Sturmian bounds for H₅⁴⁺ as a piece of the face-centred cubic lattice

Nuclei 1–5, each of charge 1, are fixed at (0,0,0), (0,1,1), (1,0,1), (1,1,0) and (1,1,2), in units of 3/√2. An electron in ℝ³, at distances r₁, …, r₅ from them, has H = −½Δ − 1/r₁ − … − 1/r₅ in atomic units. We enclose its ground energy E.

Bounds are rounded outwards (lower ones down, upper ones up), and the ratios Mv/v up for E's lower bound and down for its upper one. Gaps and percentages of −E come from the printed bounds.

The point group Cs makes the sites within {2,3} equivalent. The table gives the distances Rᵢⱼ, the potential of the other charges Zⱼ, and ⟨H⟩ (rounded up) in each nucleus's own 1s orbital. Distances, overlaps and matrices are shown rounded, but used unrounded.
site | to 1 | to 2 | to 3 | to 4 | to 5 | Σ Zⱼ/Rᵢⱼ | 1s energy
1 | 0 | 3 | 3 | 3 | 5.20 | 1.19 | −1.68
2 | 3 | 0 | 3 | 3 | 3 | 1.33 | −1.82
4 | 3 | 3 | 3 | 0 | 4.24 | 1.24 | −1.72
5 | 5.20 | 3 | 3 | 4.24 | 0 | 1.09 | −1.58
Site 2 gives E ≤ −1.82, and merging all 5 units of charge gives E ≥ −12.5.

In the inner product of −½Δ + k²/2, k/rᵢ = Σₙ Pᵢₙ/n, where Pᵢₙ projects on the n² Sturmians of shell n about site i (hydrogen orbitals, all with exponent k). So H ≥ −k²/2 exactly when K = Σ ZᵢPᵢₙ/n is at most k (Birman–Schwinger). Past shell N, replacing 1/n by 1/(N+1) raises K and gives a lower bound on E, while replacing it by 0 gives an upper bound. As Σₙ Pᵢₙ = 1, either leaves a finite matrix.

For N = 1, K ≤ 2.5 + ½Σ ZᵢPᵢ₁, and that sum's nonzero eigenvalues are those of Mᵢⱼ = S(Rᵢⱼ)Zⱼ, with the overlap S(R) = (1+kR)e^(−kR). For a positive v, the top one lies between the least and greatest (Mv)ᵢ/vᵢ (Collatz–Wielandt). At k = 3.05, S(3) = 0.0011 and the rest are under 0.0005. With v = 1 the greatest ratio is 1.005. So K ≤ 2.5 + 1.005/2 ≤ 3.05, and E ≥ −4.65125.
For the upper bound, K ≥ Σ ZᵢPᵢ₁. At k = 1.3, S(3) = 0.099, S(4.24) = 0.026 and S(5.20) = 0.0090. Here are M, with its columns summed over equivalent sites, and a v:
M | 1 | 2,3 | 4 | 5 | v | Mv/v
1 | 1 | 0.198 | 0.099 | 0.009 | 2 | 1.302
2 | 0.099 | 1.099 | 0.099 | 0.099 | 2 | 1.347
4 | 0.099 | 0.198 | 1 | 0.026 | 2 | 1.310
5 | 0.009 | 0.198 | 0.026 | 1 | 1 | 1.467
So K reaches 1.302 ≥ 1.3, and E ≤ −0.845.

More shells, with k tuned, give these bounds in interval arithmetic. Only functions invariant under Cs are needed, as the ground state is positive.
N | functions | tail 5/(N+1) | lower | upper | gap/(−E) | time
1 | 4 | 5/2 | −4.51 | −0.87 | 178% | 20 ms
2 | 17 | 5/3 | −2.77 | −1.26 | 74% | 20 ms
3 | 44 | 5/4 | −2.22 | −1.67 | 27% | 20 ms
4 | 90 | 1 | −2.11 | −1.92 | 9.3% | 30 ms
6 | 259 | 5/7 | −2.060 | −2.022 | 1.9% | 60 ms
8 | 564 | 5/9 | −2.052 | −2.034 | 0.88% | 0.2 s
12 | 1742 | 5/13 | −2.0471 | −2.0420 | 0.25% | 3.1 s
From N = 8 to 12 the gap falls like N^−3.1. The upper bound passes site 2's −1.82 by N = 4. An uncertified Ritz calculation in 251 Gaussians gives −2.0451.

A cut only misprices the weight beyond it. Here, uncertified, are the N = 12 trial state's weights ⟨Pᵢₙ⟩ in percent, the Gaussians' ⟨1/rᵢ⟩ = −∂E/∂Zᵢ, and the same derivative of the N = 2 lower bound.
site | n=1 | 2 | 3 | 4 | 5 | 6 | n>6 | ⟨1/rᵢ⟩ | at N=2
1 | 8.1 | 15.9 | 29.4 | 29.6 | 10.4 | 1.8 | 4.8 | 0.444 | 1.03
2 | 21.5 | 25.4 | 27.8 | 17.6 | 3.2 | 1.3 | 3.2 | 0.602 | 1.14
4 | 11.3 | 19.1 | 30.5 | 26.5 | 6.9 | 1.3 | 4.4 | 0.488 | 1.04
5 | 2.9 | 7.8 | 21.0 | 32.7 | 22.7 | 6.3 | 6.6 | 0.345 | 0.878
So ⟨−½Δ⟩ ≈ −2.045 + 0.444 + 2×0.602 + 0.488 + 0.345 ≈ 0.44. Cutting only some sites from 8 shells to 2 drops the lower bound from −2.052 to −2.182 for {5} (6.4% of −E), −2.166 for {2,3} (5.6%), −2.138 for {1} (4.2%) and −2.125 for {4} (3.6%).

Taking one nucleus away, with the others fixed, releases its repulsion less the rise in E:
removed | N | new E | repulsion lost | net energy released
1 | 13 | [−1.6814, −1.6778] | [1.1924, 1.1925] | [0.8231, 0.8319]
2 | 8 | [−1.610, −1.592] | [1.3333, 1.3334] | [0.878, 0.902]
4 | 16 | [−1.6545, −1.6521] | [1.2357, 1.2358] | [0.8407, 0.8483]
5 | 16 | [−1.7415, −1.7395] | [1.0948, 1.0949] | [0.7872, 0.7944]
Losing nucleus 2 provably releases most among these.